Temple and Schur bounds for Cr₅ as a centred tetrahedron

All 5 sites are Cr³⁺ (s = 3/2). H = Σ J Sᵢ·Sⱼ over 10 bonds (model values, cm⁻¹):
J = 11 on 1–3
J = 10 on 1–2, 1–4
J = 8 on 1–5
J = 6 on 2–5, 3–5, 4–5
J = 4 on 2–3, 2–4, 3–4
Bound E(S), the lowest energy of total spin S, and find the ground state's spin.

Bounds are rounded outwards (lower ones down, upper ones up), and the squared elements w and the terms of Schur's sum are rounded up. Errors and differences come from the printed numbers.

With S(…) summing spins, H is H₀ = 4 S₂·S₄ + 4 S(2,4)·S₃ + 10 S₁·S(2,3,4) + 6 S(1,2,3,4)·S₅ plus V = S₁·S₃ + 2 S₁·S₅. If S(2,4), S(2,3,4) and S(1,2,3,4) have spins a, b and c, H₀ has Kambe's levels ε = −3 b(b+1) + 2 c(c+1) + 3 S(S+1) − 52.5. Piece by piece,
  S₁·S(3,5) ≥ −(3/2)×(3 + 1) = −6
  S₁·S₅ ≥ −(3/2)×(3/2 + 1) = −3.75
Pairs in several pieces get their full J: 2×1 = 2 on 1–5. So V ≥ −6 − 3.75 = −9.75.

By Weyl, a sector's nth level is at least its nth ε − 9.75; ρ is this bound for n = 2. Its first Kambe state has ⟨H⟩ = η ≥ E, where each bond of V adds J × projection factors × the dot product of the groups it joins. V's squared elements w to other states follow from 6j symbols, and only nonzero ones are listed. Temple gives E ≥ η − Σw/(ρ − η) if η < ρ. The Schur complement gives E ≥ L if L < ρ and Σ w/(ε − 9.75 − L) ≤ η − L.

S = 3/2, 34 multiplets: (a, b, c) = (3, 9/2, 3) at ε = −91.5, (2, 7/2, 2) at −76.5, (3, 7/2, 2) at −76.5, (2, 7/2, 3) at −64.5, …
  η = −91.5 + 1×(1/3)×(−33/4) + 2×(−3/8)×(−6) = −89.75, and ρ = −86.25.
  To (3, 7/2, 3) at −64.5: w = 5/4 = 1.25
  Temple: E ≥ −89.75 − 1.25/3.5 ≥ −90.1072.
  Schur: L = −89.8303 works, as 1.25/15.5803 ≤ 0.08023 ≤ 0.0803.

S = 1/2, 20 multiplets: (a, b, c) = (2, 7/2, 2) at ε = −85.5, (3, 7/2, 2) at −85.5, (1, 5/2, 1) at −72.5, (2, 5/2, 1) at −72.5, …
  η = −85.5 + 1×(3/7)×(−27/4) + 2×(−1/2)×(−9/2) = −2349/28, between −83.89286 and −83.89285. The lowest ε is degenerate, so Weyl's E ≥ −95.25 stands.

S = 5/2, 36 multiplets: (a, b, c) = (3, 9/2, 3) at ε = −76.5, (2, 7/2, 2) at −61.5, (3, 7/2, 2) at −61.5, (3, 9/2, 4) at −60.5, …
  η = −76.5 + 1×(1/3)×(−33/4) + 2×(−3/8)×(−7/2) = −76.625, and ρ = −71.25.
  To (3, 9/2, 4) at −60.5: w = 2²×495/256 < 7.7344
  To (3, 7/2, 3) at −49.5: w = 5/4 = 1.25
  Temple: E ≥ −76.625 − 8.9844/5.375 ≥ −78.2966.
  Schur: L = −77.7271 works, as 7.7344/7.4771 + 1.25/18.4771 ≤ 1.034412 + 0.067652 = 1.102064 ≤ 1.1021.

Diagonalization certifies −89.802377 ≤ E(3/2) ≤ −89.802376. Errors from that upper end, relative to η − E ≈ −89.75 + 89.802376 = 0.052376, with Schur and Ritz keeping the lowest Kambe states exactly:
  Weyl: ≥ −101.25 (21857%)
  Temple: ≥ −90.1072 (582%)
  1 state: ≥ −89.8303 (53%), ≤ −89.75 (100%)
  3 states: ≥ −89.8327 (58%), ≤ −89.7500 (100%)
  5 states: ≥ −89.802403 (0.052%), ≤ −89.80219 (0.36%)
  11 to 19 states: ≥ −89.802407 (0.059%), ≤ −89.80219 (0.36%)
Schur's bound holds at every size, but need not rise with it.

For other spins Weyl gives E(7/2) ≥ −65.25 from (3, 9/2, 3), E(9/2) ≥ −38.25 from (3, 9/2, 3), E(11/2) ≥ 10.75 from (3, 9/2, 4), and no less for the rest. That leaves S = 1/2 and 3/2 open. With every sector diagonalized, E(3/2) ≤ −89.802376 and any other spin has E ≥ −83.95017, so 3/2 is lowest, by at least 5.852206 cm⁻¹.